Weighted cluster bounds for the t–J model on the anisotropic triangular lattice at n = 4/5

Spin-½ electrons move on an infinite two-dimensional lattice, and the operators c are projected so that no site is doubly occupied. The bond vectors, in the lattice basis, are of two types:
  α (sides): (1,0), (0,1), with t = −1, J = 1
  β (one diagonal): (1,1), with t = −0.3, J = 0.09
Each site has six bonds.

  H = Σ_bonds [−t T_ij + J(S_i·S_j − (1/4) n_i n_j)],

with T_ij = Σ_σ (c†_iσ c_jσ + h.c.), n_i = n_i↑ + n_i↓ and S_i the spin at i. There are n = 4/5 electrons per site, and e is the ground-state energy per site. How well do clusters of 2 to 10 sites bound e from below?

Bounds are rounded outwards (lower ones down, upper ones up), and a tiny safety margin can shift even round values. Unless stated otherwise, gaps and percentages come from the printed numbers.

Single bonds. First write H as a sum of two-site operators h.
  α, 2 per cell: h = T_12 + S_1·S_2 − 0.25 n_1 n_2. With N = 0 to 2 electrons the lowest levels are 0, −1 and −1.
  β, 1 per cell: h = 0.3 T_12 + 0.09 S_1·S_2 − 0.0225 n_1 n_2. The levels are 0, −0.3 and −0.09.
The minima add, so e ≥ 2 × (−1) − 0.3 = −2.3000.

Upper bounds come from trial states. Uncorrelated sites, filled at random, have energy −0.3344. A Fermi sea with one fixed spin direction on each site in a quadrupled cell (a net spin of 0.15 per site, densities that differ by up to 0.46 on equivalent sites) gives e ≤ −0.8783. Separate strips holding 5/6 of the bonds, in matrix-product states of bond dimension 120, give e ≤ −1.1265. A gap is the distance from a lower bound to −1.1265, relative to the energy −0.3344 + 1.1265 = 0.7921 gained over the uncorrelated sites.

Anderson's clusters. Averaging a ground state over the lattice's symmetries keeps its energy and gives equivalent terms equal means. So if a cluster operator h has the same total coefficient, for each type of term, as one cell of H − μ Σ n_i, then e − 0.8μ = ⟨h⟩, which is at least the lowest level λ of h over all sectors of particle number and Sᶻ. Each bound has its own best μ, and a cluster's means refer to a mixture of the lowest states of h with the right density. The table gives the lower bound on e when each total is shared equally, and when the shares are optimized. Sites are named by position, so 10 is the site at (1,0).
row | sites | shape | bonds | largest sector | equal weights | optimized | gap | seconds
(a) | 00 01 11 | triangle | 2α 1β | 6 | −1.7051 | −1.6981 | 72% | <0.1
(b) | 00 01 10 11 | two triangles | 4α 1β | 12 | −1.5175 | −1.5156 | 49% | <0.1
(c) | 00 01 02 11 12 | three triangles | 5α 2β | 30 | −1.5575 | −1.4570 | 42% | 0.2
(d) | 00 01 02 10 11 12 | four triangles | 7α 2β | 90 | −1.4567 | −1.4273 | 38% | 0.2
(e) | 00 01 10 11 12 21 | four triangles | 6α 3β | 90 | −1.4929 | −1.4126 | 36% | 0.2
(f) | 00 01 10 11 12 21 22 | six triangles | 8α 4β | 210 | −1.4770 | −1.3781 | 32% | 0.3
(g) | 00 01 02 10 11 12 21 22 | seven triangles | 10α 4β | 560 | −1.4027 | −1.3488 | 28% | 0.9
(h) | 00 01 02 10 11 12 20 21 22 | eight triangles | 12α 4β | 1680 | −1.3932 | −1.3349 | 26% | 1
(i) | 00 01 02 10 11 12 21 22 23 | eight triangles | 11α 5β | 1680 | −1.4150 | −1.3412 | 27% | 4
(j) | 00 01 02 10 11 12 13 21 22 23 | ten triangles | 13α 6β | 4200 | −1.3763 | −1.3175 | 24% | 8
With equal weights (c), (f) and (i) each lose to some smaller cluster. Optimized, (g) with 8 sites beats every equal-weight row.

Number the sites as listed, from 1. Row (a) has bonds α 12 23, β 13. Its optimized weights, at μ = 0.99, round to
  h = 2(T_12 + T_23)/2 + 0.3 T_13 + 2(S_1·S_2 + S_2·S_3)/2 + 0.09 S_1·S_3 − 0.5(n_1 n_2 + n_2 n_3)/2 − 0.0225 n_1 n_3 − 0.4(n_1 + n_3)/2 − 0.59 n_2.
With 0, 1, 2, … electrons the lowest levels are about 0.00, −1.70, −2.490, −2.490. The proved minimum gives e ≥ −2.4901 + 0.99 × 0.8 = −1.6981.

Row (d) has bonds α 12 14 23 25 36 45 56, β 15 26. Its optimized weights, at μ = 0.26, round to
  h = 0.73(T_12 + T_56)/2 + 0.29(T_14 + T_36)/2 + 0.47(T_23 + T_45)/2 + 0.51 T_25 + 0.3(T_15 + T_26)/2 + 0.53(S_1·S_2 + S_5·S_6)/2 + 0.34(S_1·S_4 + S_3·S_6)/2 + 0.55(S_2·S_3 + S_4·S_5)/2 + 0.58 S_2·S_5 + 0.09(S_1·S_5 + S_2·S_6)/2 − 0.52(n_1 n_2 + n_5 n_6)/2 + 0.23(n_1 n_4 + n_3 n_6)/2 − 0.17(n_2 n_3 + n_4 n_5)/2 − 0.04 n_2 n_5 − 0.0225(n_1 n_5 + n_2 n_6)/2 − 0.11(n_1 + n_6)/2 + 0.08(n_2 + n_5)/2 − 0.23(n_3 + n_4)/2.
The levels are about 0.00, −0.69, −1.22, −1.51, −1.635, −1.635, −1.636. The proved minimum gives e ≥ −1.6365 + 0.26 × 0.8 = −1.4285. A separate certificate, not shown, has less rounded coefficients, and its own minimum over all particle numbers gives −1.4273.

Row (e) has bonds α 12 13 24 34 45 46, β 14 25 36. Its optimized weights, at μ = 0.564, round to
  h = 0.523(T_12 + T_13)/2 + 0.661(T_24 + T_34)/2 + 0.816(T_45 + T_46)/2 + 0.196 T_14 + 0.104(T_25 + T_36)/2 + 0.109(S_1·S_2 + S_1·S_3)/2 + 1.247(S_2·S_4 + S_3·S_4)/2 + 0.644(S_4·S_5 + S_4·S_6)/2 − 0.016 S_1·S_4 + 0.106(S_2·S_5 + S_3·S_6)/2 − 0.437(n_1 n_2 + n_1 n_3)/2 + 0.12(n_2 n_4 + n_3 n_4)/2 − 0.183(n_4 n_5 + n_4 n_6)/2 + 0.1595 n_1 n_4 − 0.182(n_2 n_5 + n_3 n_6)/2 + 0.045 n_1 − 0.015(n_2 + n_3)/2 − 0.562 n_4 − 0.032(n_5 + n_6)/2.
The levels are about 0.00, −1.06, −1.57, −1.73, −1.864, −1.864, −1.846. The proved minimum gives e ≥ −1.8640 + 0.564 × 0.8 = −1.4128. A separate certificate with less rounded coefficients gives −1.4126.

Row (h) has bonds α 12 14 23 25 36 45 47 56 58 69 78 89, β 15 26 48 59. In its certificate, at μ = 0, h is the sum over rows of the coefficient times the average of the operators.
operators | equal share | mean at equal shares (uncertified) | optimized coefficient, rounded
T_ij on α bonds, total 2:
  T_12, T_14, T_69, T_89 | 1/3 | −0.29 | 0.45
  T_23, T_36, T_47, T_78 | 1/3 | −0.32 | 0.37
  T_25, T_45, T_56, T_58 | 1/3 | −0.23 | 1.18
T_ij on β bonds, total 0.3:
  T_15, T_59 | 1/2 | −0.06 | 0.16
  T_26, T_48 | 1/2 | −0.04 | 0.14
S_i·S_j on α bonds, total 2:
  S_1·S_2, S_1·S_4, S_6·S_9, S_8·S_9 | 1/3 | −0.29 | 0.27
  S_2·S_3, S_3·S_6, S_4·S_7, S_7·S_8 | 1/3 | −0.26 | 0.27
  S_2·S_5, S_4·S_5, S_5·S_6, S_5·S_8 | 1/3 | −0.20 | 1.46
n_i n_j on α bonds, total −0.5:
  n_1 n_2, n_1 n_4, n_6 n_9, n_8 n_9 | 1/3 | 0.63 | 0.01
  n_2 n_3, n_3 n_6, n_4 n_7, n_7 n_8 | 1/3 | 0.62 | −0.14
  n_2 n_5, n_4 n_5, n_5 n_6, n_5 n_8 | 1/3 | 0.62 | −0.37
S_i·S_j on β bonds, total 0.09:
  S_1·S_5, S_5·S_9 | 1/2 | 0.08 | 0.02
  S_2·S_6, S_4·S_8 | 1/2 | 0.08 | 0.07
n_i n_j on β bonds, total −0.0225:
  n_1 n_5, n_5 n_9 | 1/2 | 0.63 | 0.04
  n_2 n_6, n_4 n_8 | 1/2 | 0.65 | −0.0625
n_i, total 0:
  n_1, n_9 | 2/9 | 0.80 | −0.16
  n_2, n_4, n_6, n_8 | 4/9 | 0.81 | 0.03
  n_3, n_7 | 2/9 | 0.80 | 0.05
  n_5 | 1/9 | 0.78 | 0.08
The levels are about 0.00, −0.53, −0.90, −1.11, −1.25, −1.304, −1.334, −1.335, −1.335, −1.25. The proved minimum gives e ≥ −1.3354. A separate certificate with less rounded coefficients gives −1.3349. Equal weights let ⟨S_2·S_5⟩ exceed ⟨S_1·S_2⟩ by 0.09, and the optimum brings both to about −0.22.

Reweighting (h) gains 0.0583, or 22% of its gap at equal weights. By the unrounded bounds of separate runs, reweighting only S_i·S_j gives 19% of that gain, only T_ij gives 10%, only n_i gives 1% and only n_i n_j gives 1%. Reweighting all but S_i·S_j gives 31%, all but T_ij gives 53%, all but n_i gives 99% and all but n_i n_j gives 99%.

The gap 0.2084 of (h) splits among the terms of H by the difference of their uncertified means:
term | coefficient per site | mean in the bound | in the best trial state | part of the gap
T_ij on α bonds | 2 | −0.2736 | −0.2214 | 0.104
T_ij on β bonds | 0.3 | −0.1302 | −0.0406 | 0.027
S_i·S_j on α bonds | 2 | −0.2165 | −0.1748 | 0.083
n_i n_j on α bonds | −0.5 | 0.6201 | 0.6262 | −0.003
S_i·S_j on β bonds | 0.09 | 0.0981 | 0.0620 | −0.003
n_i n_j on β bonds | −0.0225 | 0.6341 | 0.6429 | −0.0002

Result: −1.3175 ≤ e ≤ −1.1265, a gap of 24%. The lower bound comes from row (j), by a separate certificate that is not shown. The best mean-field energy found, −0.8783, is too high by 0.2482 to 0.4392.